Random springs in a harmonic fcc lattice: the zero-point energy

Atoms of mass 1 (A) and 3 (B) on an infinite fcc lattice with alternating (001) layers of A and B atoms move in three dimensions. A spring along the unit vector d costs ½K(d·(x_i − x_j))², with K = 1 to first neighbours (6 springs per atom). Independently, with probability 1/2, each spring has its stiffness multiplied by 4.
Bound the quantum ground-state energy per atom, e, with ħ = 1.

Bounds and ranges, including those in percent, are rounded outwards (lower ends down, upper ends up). Gaps and other percentages come from the printed bounds.

Let ξ = 1 or 4 be the factor on a spring's stiffness, so that ξ_k = ⟨ξᵏ⟩ = 5/2, 17/2, 65/2, 257/2. With D the force-constant matrix in mass-weighted coordinates, e = ½ tr √D per atom. This is 2.2847 to 2.2858 if every ξ = 1, and 4.5695 to 4.5716 if every ξ = 4. It is jointly concave in the ξ's and, as a trace norm, jointly convex in their square roots. By Jensen's inequality, the uniform crystal with ξ = 5/2 gives e ≤ 3.615, and that with ξ = 9/4 = ⟨√ξ⟩² gives e ≥ 3.427. The latter is also the energy of two pure domains, up to rounding.

At most μ₀ = 3 modes per atom can have ω > 0. The moments μ_k = tr Dᵏ per atom are sums over closed walks on the springs. Staying on one has the weight K(1/m_i + 1/m_j), and stepping to another at the same atom ±K/m times the cosine of their angle. Using one spring j times brings a factor ξ_j:
μ₁ = 8ξ₁ = 20
μ₂ = (104/9)ξ₂ + 20ξ₁² = 2009/9
μ₃ = (160/9)ξ₃ + (272/3)ξ₁ξ₂ + (116/3)ξ₁³ = 55955/18
μ₄ = (2336/81)ξ₄ + 192ξ₁ξ₃ + (8194/81)ξ₂² + (10292/27)ξ₁²ξ₂ + (973/27)ξ₁⁴ = 6951295/144

Now 2e sums ω over the modes, and μ_k sums ω²ᵏ. By Hölder's inequality, e ≤ ½√(μ₀μ₁) ≤ 3.873 and e ≥ ½√(μ₁³/μ₂) ≥ 2.993. Polynomials that are nonnegative for ω ≥ 0 and have no odd power beyond ω, summed over the modes, do better:
(ω − 2)²(ω − 4)²(ω² + 12ω + 44) = ω⁶ − 48ω⁴ + 1200ω² − 3456ω + 2816 ≥ 0, so 6912e ≤ 2816μ₀ + 1200μ₁ − 48μ₂ + μ₃, or e ≤ 3.595.
ω(ω − 2)²(ω − 4)²(11ω³ + 132ω² + 556ω + 864) = 11ω⁸ − 456ω⁶ + 6576ω⁴ − 47360ω² + 55296ω ≥ 0, so 110592e ≥ 47360μ₁ − 6576μ₂ + 456μ₃ − 11μ₄, or e ≥ 3.307.

Such polynomials with n double roots need the moments up to μ_2n, and the best roots are Gauss nodes. The moments are exact, from an expansion in the fluctuations of ξ with the listed number of terms.
n | μ_2n/μ_(2n−1) | terms | e ≥ | e ≤ | gap/upper bound | seconds from n − 1 to n
2 | 15.5 | 7134 | 3.345 | 3.587 | 6.7% | 0.01
3 | 17.4 | 154482 | 3.456 | 3.548 | 2.6% | 0.3
4 | 18.5 | 3223482 | 3.496 | 3.538 | 1.2% | 8
In all, 3.496 ≤ e ≤ 3.538.

The random mixture lies 1.9% to 3.3% above two pure domains. At other probabilities, with n = 3 or the domains for the lower bound:
probability | μ₁ | μ₂ | e ≥ | e ≤ | excess over domains
0.1 | 10.4 | 2821/45 | 2.513 (domains) | 2.567 | at most 2.2%
0.25 | 14 | 4181/36 | 2.855 (domains) | 2.953 | at most 3.4%
0.75 | 26 | 12701/36 | 4.017 | 4.089 | 0.4% to 2.3%
0.9 | 29.6 | 19861/45 | 4.341 (domains) | 4.390 | at most 1.2%